Freezing one spin at a time: a lower bound for bicyclo[3.1.0]hexatriene in the Hubbard model

The molecule is C₆H₄, with the SMILES C1=CC2=CC2=C1. Its six carbons, numbered in that order, have one π orbital each, and the seven bonds are 1–2–3–4–5–6, 1–6 and 3–5. The Hamiltonian is H = −t Σ hᵢⱼ + U Σ nᵢ↑nᵢ↓, where hᵢⱼ = Σσ (c†ᵢσ cⱼσ + h.c.) hops along a bond. Here t = 1 and U = 3, so energies are in units of t.

We bound E₀, the lowest energy of this finite lattice model with six π electrons, from below using only 6×6 matrices.

Bounds are rounded outwards (lower ones down, upper ones up), unless marked “about”. Gaps and percentages come from the printed numbers.

The Hückel levels are −2.438, −1.139, −0.618, 0.820, 1.618 and 1.757, so six free electrons close a shell below a gap of 1.438. Minimizing the one-body part and the interaction separately gives about −8.39. From above, the best determinant found, which breaks spin symmetry with |n↑ − n↓| up to 0.50, gives −3.855 and a Lanczos vector of spin 0 over 400 determinants gives E₀ ≤ −4.635, a correlation energy of 0.780.

Every multiplet has a state with three electrons of each spin. Write H = H↑ + H↓, where H↑ has the up spins' one-body terms and half of the interaction. The down electrons don't move in H↑ (a Falicov–Kimball model), so its minimum is found by freezing them on three atoms, raising those by 1.5, and filling the lowest three levels. H↓ has the same minimum. There are 20 patterns, in 12 symmetry classes, and all were bounded in interval arithmetic in <0.01 s. These are the lowest eight and the highest two. A bond is cut if just one of its ends holds a frozen electron.

frozen on | equivalent patterns | bonds cut | moving electrons there | energy ≥
{1, 3, 5} | 1 | 6 | 0.77 | −2.5821
{1, 3, 4} | 2 | 5 | 0.84 | −2.5708
{3, 4, 5} | 1 | 2 | 1.04 | −2.4735
{2, 4, 5} | 2 | 5 | 0.86 | −2.4720
{2, 4, 6} | 1 | 6 | 0.81 | −2.4331
{2, 3, 4} | 2 | 3 | 0.98 | −2.3949
{1, 2, 4} | 2 | 4 | 1.01 | −2.3334
{2, 3, 5} | 2 | 4 | 0.92 | −2.3191
{1, 2, 3} | 2 | 3 | 1.23 | −2.1104
{1, 2, 6} | 1 | 2 | 1.24 | −1.9296

With {1, 3, 5} frozen, the filled levels are −1.666, −0.565 and −0.351, and the next is 1.640. No pattern cuts more than its six bonds. Before rounding, the filled levels add up to the table's first energy, so E₀ ≥ 2×(−2.5821) = −5.1642. That closes 86% of the distance from −8.39 to the upper bound and leaves 68% of the correlation energy.

Nothing yet makes the frozen and the moving electrons share one density, as the two spins do at Sᶻ = 0 in any multiplet. Adding Σ wᵢ(nᵢ↑ − nᵢ↓) to H↑ and subtracting it from H↓ leaves H unchanged, and keeps the halves mirror images. A moving electron now pays wᵢ and a frozen one −wᵢ. The table gives mean densities per spin and atom for the pattern above, each rounded on its own, and tuned values of w, with w₁ = 0.

equivalent atoms | frozen | moving | trial state | w
1 | 1 | 0.24 | 0.51 | 0
2, 6 | 0 | 0.80 | 0.54 | 0.06
3, 5 | 1 | 0.26 | 0.49 | −0.18
4 | 0 | 0.64 | 0.43 | −0.38

lowest patterns now | bonds cut | filled levels' sum ≥ | Σw over the pattern | energy ≥
{1, 3, 5} | 6 | −2.8313 | −0.36 | −2.4713
{1, 2, 5} | 5 | −2.5835 | −0.12 | −2.4635
{2, 4, 6} | 6 | −2.7210 | −0.26 | −2.4610
{2, 3, 6} | 5 | −2.5172 | −0.06 | −2.4572
{1, 2, 6} | 2 | −2.3211 | 0.12 | −2.4411
{2, 3, 5} | 4 | −2.5789 | −0.3 | −2.2789

So E₀ ≥ 2×(−2.4713) = −4.9426, and the gap shrinks by 42%, to 39% of the correlation energy. For other U and electron numbers N the same steps give:

U | N | a lowest pattern at w = 0 | bonds cut | E₀ ≥ | with tuned w | E₀ ≤ (determinant)
−4 | 6 | {2, 4, 6} | 6 | −16.477 | −16.314 | −15.131
0.5 | 6 | {3, 4, 5} | 2 | −7.765 | −7.652 | −7.617
2 | 6 | {1, 3, 4} | 5 | −6.065 | −5.818 | −5.316
4 | 6 | {1, 3, 5} | 6 | −4.477 | −4.267 | −2.932
8 | 6 | {1, 3, 5} | 6 | −2.790 | −2.672 | −1.491
16 | 6 | {1, 3, 5} | 6 | −1.501 | −1.461 | −0.748
3 | 4 | {2, 5} | 5 | −6.073 | −5.907 | −5.287
3 | 8 | {2, 3, 5, 6} | 4 | 0.112 | 0.524 | 1.269